Saturation field of competing exchange on a six-coordinated tetragonal net, J = (−1, 1, 1)

Spins 1/2 sit on an infinite six-coordinated tetragonal net. Its 3D cell has eight sites (A1 to A8), and A5(0,0,2) is A5 shifted by (0,0,2) cells. Each cell's 24 bonds form three symmetry classes:
class 1, J₁ = −1: A1–A5(0,0,2), A1–A8, A2–A3, A2–A7, A3–A6, A4–A5, A4–A8, A6–A7(0,0,−2) (making chains)
class 2, J₂ = 1: A1–A4, A1–A4(0,0,2), A2–A6, A2–A6(0,0,2), A3–A7, A3–A7(0,0,−2), A5–A8, A5–A8(0,0,−2) (making chains)
class 3, J₃ = 1: A1–A2, A1–A2(0,0,1), A3–A5(−1,0,0), A3–A5(−1,0,1), A4–A6(1,−1,0), A4–A6(1,−1,1), A7–A8(0,1,0), A7–A8(0,1,1) (making chains)
H = Σ J Sᵢ·Sⱼ − h Σ Sᶻᵢ counts each bond once, with ħ = 1. Bound h*, the least h at which the fully polarized state is a ground state.

Bounds are rounded outwards (lower ones down, upper ones up). Gaps and percentages come from the printed bounds.

Let p₁, p₂, p₃ average the singlet projector Π = 1/4 − S·S by class, and n average ν = 1/2 − Sᶻ. A cell's energy exceeds the polarized state's by 8p₁ − 8p₂ − 8p₃ + 8hn. Since 0 ≤ Πᵢⱼ ≤ νᵢ + νⱼ, and the antiferromagnetic couplings sum to 4 at A1, h* ≤ 4.

Give a magnon, or one flipped spin, the amplitudes u = −1, 1, 0, 1, 0, −1, 0, 0 on A1, A2, A3, A4, A5, A6, A7, A8 in every cell. A bond's Π is then (Δu)²/2, and by class Σ(Δu)² is 8 × 1² = 8, 4 × 2² = 16 and 4 × 2² = 16. So h* ≥ (−8 + 16 + 16)/(2 × 4) = 3.

Each of these optimized states lies below the polarized one for h under its entry, by interval arithmetic.
state | h* ≥
one magnon, with Bloch phases (180°, 180°, 23°) per cell | 3.099
eight unentangled spins, repeated by (1,0,0) (0,1,0) (0,0,1), with n = 0.05 | 2.847
two 12-site clusters, repeated by (1,0,0) (0,1,1) (0,0,3), with n = 0.08 | 2.850
two 12-site clusters joined by four 4-site, two 3-site and one 2-site gate, repeated by (1,0,0) (0,1,1) (0,0,3), with n = 0.10 | 2.856
A search for compact bound states of two, three or four magnons found none that beats one magnon.

Spread the coefficients of 8p₁ − 8p₂ − 8p₃ + 8hn over a cluster to make an operator W, perhaps with added terms whose weights cancel over equivalent places. If W ≥ 0, then summing its symmetry copies shows that no state lies below the polarized one, so h* ≤ h. Here are five of 38 clusters tried with tuned weights, each the best trade-off of bound and simplicity in its size range, except IV, picked as a weaker contrast:
I, A1 with its six neighbours: A1, A8, A5(0,0,2), A4, A4(0,0,2), A2, A2(0,0,1)
II, a triangle with six of its ten neighbours: A1, A4, A8, A5, A5(0,0,2), A1(0,0,−2), A4(0,0,2), A2, A6(1,−1,1)
III, a triangle with eight of its ten neighbours: A1, A4, A8, A5, A5(0,0,2), A1(0,0,−2), A4(0,0,2), A2, A6(1,−1,1), A2(0,0,1), A6(1,−1,0)
IV, a hexagon with six of its 22 neighbours: A1, A2, A1(0,0,−1), A4(0,0,1), A6(1,−1,1), A4, A8, A5(0,0,1), A5, A8(0,0,1), A8(0,0,−1), A5(0,0,2)
V, a triangle with eight of its ten neighbours and three further sites: A1, A4, A8, A5, A5(0,0,2), A2, A6(1,−1,1), A1(0,0,−1), A4(0,0,1), A5(0,0,1), A1(0,0,−2), A4(0,0,2), A2(0,0,1), A6(1,−1,0)
The table has the best h at which a search by Newton's method certified each, to 0.001, with the number of free weights in brackets.
cluster | sites | equal weights | tuned weights | added pair terms | added three-site terms | gap relative to 3.099 | seconds
I | 7 | 6.091 | 3.265 (5) | 3.262 (9) | 3.252 (17) | 4.9% | 2
II | 9 | 5.322 | 3.226 (8) | 3.220 (20) | 3.215 (60) | 3.7% | 3
III | 11 | 5.460 | 3.195 (10) | 3.180 (32) | not run | 2.6% | 3
IV | 12 | 4.729 | 3.261 (5) | 3.250 (17) | not run | 4.9% | 4
V | 14 | 5.313 | 3.189 (15) | 3.156 (67) | not run | 1.8% | 39

At h = 3.2, number the sites of III from 1 to 11 and share out these weights evenly:
Π, class 1, total 8: 4.31 over 1–3, 2–3; 2.53 over 1–5, 2–4; 1.16 over 4–6, 5–7
Π, class 2, total −8: −1.44 over 1–2; −2.8 over 1–7, 2–6; −3.76 over 3–4, 3–5
Π, class 3, total −8: −4 over 1–8, 2–9; −4 over 1–10, 2–11
ν, total 25.6: 11.14 over 1, 2; 2.33 over 3; 2.51 over 4, 5; 2.04 over 6, 7; 3.79 over 8, 9; 3.79 over 10, 11
With 1 to 6 flipped spins, W's lowest levels are 0.0044, 0.0043, 0.049, 0.79, 1.6, 2.5, and no other sector of flipped spins goes below the least of them. Interval Cholesky factorization proves W ≥ 0.0043 outside the polarized state, where it vanishes, so h* ≤ 3.2. The table's 3.195 comes from a separate certificate at that h, with the weights tuned to seven decimals.

The best upper bound is the table's entry for V with added pair terms, whose certificate isn't printed. So 3.099 ≤ h* ≤ 3.156. Cluster V closes 94% of the distance from 4 to 3.099. No state tried beats the single magnon's 3.099, but the bounds leave room for one.